The zero-point energy of springs on a graph of six sites and nine bonds

Each site has a position x and a momentum p = −i∂/∂x. Enclose the lowest eigenvalue E₀ of
  (a) 2H = Σ pᵢ² + x₁² + 3x₂² + 3x₃² + x₄² + 3x₅² + 3x₆² + (x₁ − x₂)² + (x₁ − x₃)² + (x₁ − x₄)² + 4(x₂ − x₃)² + (x₂ − x₄)² + (x₃ − x₄)² + (x₄ − x₅)² + (x₄ − x₆)² + (x₅ − x₆)²
  (b) 2H = Σ pᵢ² + 4x₁² + 4x₂² + 4x₃² + 2x₄² + 4x₅² + x₆² + (x₁ − x₂)² + (x₁ − x₃)² + (x₁ − x₄)² + (x₂ − x₃)² + (x₂ − x₄)² + (x₃ − x₄)² + (x₄ − x₅)² + (x₄ − x₆)² + (x₅ − x₆)²

Bounds are rounded outwards (lower ones down, upper ones up), and the rounded matrix W has its diagonal lowered where the proof needs it. Percentages come from the rounded numbers as printed.

(a) The potential is xᵀKx/2, with K = [[4, −1, −1, −1, 0, 0], [−1, 9, −4, −1, 0, 0], [−1, −4, 9, −1, 0, 0], [−1, −1, −1, 6, −1, −1], [0, 0, 0, −1, 5, −1], [0, 0, 0, −1, −1, 5]]. Dropping the springs gives E₀ ≥ 1 + 2√3 ≥ 4.4641, and a product of Gaussians gives E₀ ≤ ½Σ√Kᵢᵢ = 4 + √5 + √6/2 ≤ 7.4609. The exact answer is ½ tr √K, so let W be a rounded, symmetric √K. With A = ∇ + Wx and R = K − W², 2H = A†·A + ΣWᵢᵢ + xᵀRx. If R is diagonally dominant then R ⪰ 0, and ½ tr W is a lower bound. The energy of the state exp(−xᵀWx/2) exceeds that by ¼ tr(RW⁻¹), which is at most (tr R)/(4w) if W ⪰ w > 0.

Take W = [[1.8, −0.3, −0.3, −0.3, 0, 0], [−0.3, 2.7, −0.7, −0.2, 0, 0], [−0.3, −0.7, 2.7, −0.2, 0, 0], [−0.3, −0.2, −0.2, 2.1, −0.2, −0.2], [0, 0, 0, −0.2, 2, −0.2], [0, 0, 0, −0.2, −0.2, 2]].
Then R = [[0.49, 0.08, 0.08, 0.05, −0.06, −0.06], [0.08, 1.09, −0.35, −0.27, −0.04, −0.04], [0.08, −0.35, 1.09, −0.27, −0.04, −0.04], [0.05, −0.27, −0.27, 1.34, −0.22, −0.22], [−0.06, −0.04, −0.04, −0.22, 0.92, −0.24], [−0.06, −0.04, −0.04, −0.22, −0.24, 0.92]], whose diagonal dominates by 0.16, 0.31, 0.31, 0.31, 0.32, 0.32. So E₀ ≥ 6.65. Gershgorin's discs give w = 0.9, and E₀ ≤ 6.65 + 5.85/(4·0.9) = 8.275, which does not improve on the earlier upper bound.

Take W = [[1.85, −0.25, −0.25, −0.25, 0, 0], [−0.25, 2.8, −0.7, −0.25, 0, 0], [−0.25, −0.7, 2.8, −0.25, 0, 0], [−0.25, −0.25, −0.25, 2.3, −0.25, −0.25], [0, 0, 0, −0.25, 2.1, −0.25], [0, 0, 0, −0.25, −0.25, 2.1]].
Then R = [[0.39, −0.075, −0.075, −0.0875, −0.0625, −0.0625], [−0.075, 0.545, −0.205, 0.0375, −0.0625, −0.0625], [−0.075, −0.205, 0.545, 0.0375, −0.0625, −0.0625], [−0.0875, 0.0375, 0.0375, 0.3975, 0.0375, 0.0375], [−0.0625, −0.0625, −0.0625, 0.0375, 0.465, −0.0125], [−0.0625, −0.0625, −0.0625, 0.0375, −0.0125, 0.465]], whose diagonal dominates by 0.0275, 0.1025, 0.1025, 0.16, 0.2275, 0.2275. So E₀ ≥ 6.975. Gershgorin's discs give w = 1.05, and E₀ ≤ 6.975 + 2.8075/(4·1.05) ≤ 7.6435, which does not improve on the earlier upper bound.

Hence 6.975 ≤ E₀ ≤ 7.4609, a gap of 16% of the upper bound on what the springs add (7.4609 − 4.4641 = 2.9968). Numerically (uncertified) E₀ ≈ 7.2742, so the lower bound has 62% of the slack.

(b) Now K = [[7, −1, −1, −1, 0, 0], [−1, 7, −1, −1, 0, 0], [−1, −1, 7, −1, 0, 0], [−1, −1, −1, 7, −1, −1], [0, 0, 0, −1, 6, −1], [0, 0, 0, −1, −1, 3]]. Without springs, E₀ ≥ 9/2 + √2/2 ≥ 5.2071, and a product of Gaussians gives E₀ ≤ ½Σ√Kᵢᵢ = √3/2 + √6/2 + 2√7 ≤ 7.3823.

Take W = [[2.5, −0.2, −0.2, −0.2, 0, 0], [−0.2, 2.5, −0.2, −0.2, 0, 0], [−0.2, −0.2, 2.5, −0.2, 0, 0], [−0.2, −0.2, −0.2, 2.4, −0.2, −0.2], [0, 0, 0, −0.2, 2.3, −0.3], [0, 0, 0, −0.2, −0.3, 1.5]].
Then R = [[0.63, −0.08, −0.08, −0.1, −0.04, −0.04], [−0.08, 0.63, −0.08, −0.1, −0.04, −0.04], [−0.08, −0.08, 0.63, −0.1, −0.04, −0.04], [−0.1, −0.1, −0.1, 1.04, −0.12, −0.28], [−0.04, −0.04, −0.04, −0.12, 0.58, 0.1], [−0.04, −0.04, −0.04, −0.28, 0.1, 0.62]], whose diagonal dominates by 0.29, 0.29, 0.29, 0.34, 0.24, 0.12. So E₀ ≥ 6.85. Gershgorin's discs give w = 1, and E₀ ≤ 6.85 + 4.13/(4·1) = 7.8825, which does not improve on the earlier upper bound.

Take W = [[2.55, −0.2, −0.2, −0.2, 0, 0], [−0.2, 2.55, −0.2, −0.2, 0, 0], [−0.2, −0.2, 2.55, −0.2, 0, 0], [−0.2, −0.2, −0.2, 2.55, −0.2, −0.25], [0, 0, 0, −0.2, 2.35, −0.25], [0, 0, 0, −0.25, −0.25, 1.6]].
Then R = [[0.3775, −0.06, −0.06, −0.06, −0.04, −0.05], [−0.06, 0.3775, −0.06, −0.06, −0.04, −0.05], [−0.06, −0.06, 0.3775, −0.06, −0.04, −0.05], [−0.06, −0.06, −0.06, 0.275, −0.0825, −0.0125], [−0.04, −0.04, −0.04, −0.0825, 0.375, −0.0625], [−0.05, −0.05, −0.05, −0.0125, −0.0625, 0.315]], whose diagonal dominates by 0.1075, 0.1075, 0.1075, 0, 0.11, 0.09. So E₀ ≥ 7.075. Gershgorin's discs give w = 1.1, and E₀ ≤ 7.075 + 2.0975/(4·1.1) ≤ 7.5518, which does not improve on the earlier upper bound.

Hence 7.075 ≤ E₀ ≤ 7.3823, a gap of 14% of the upper bound on what the springs add (7.3823 − 5.2071 = 2.1752). Numerically E₀ ≈ 7.2926, so the lower bound has 71% of the slack.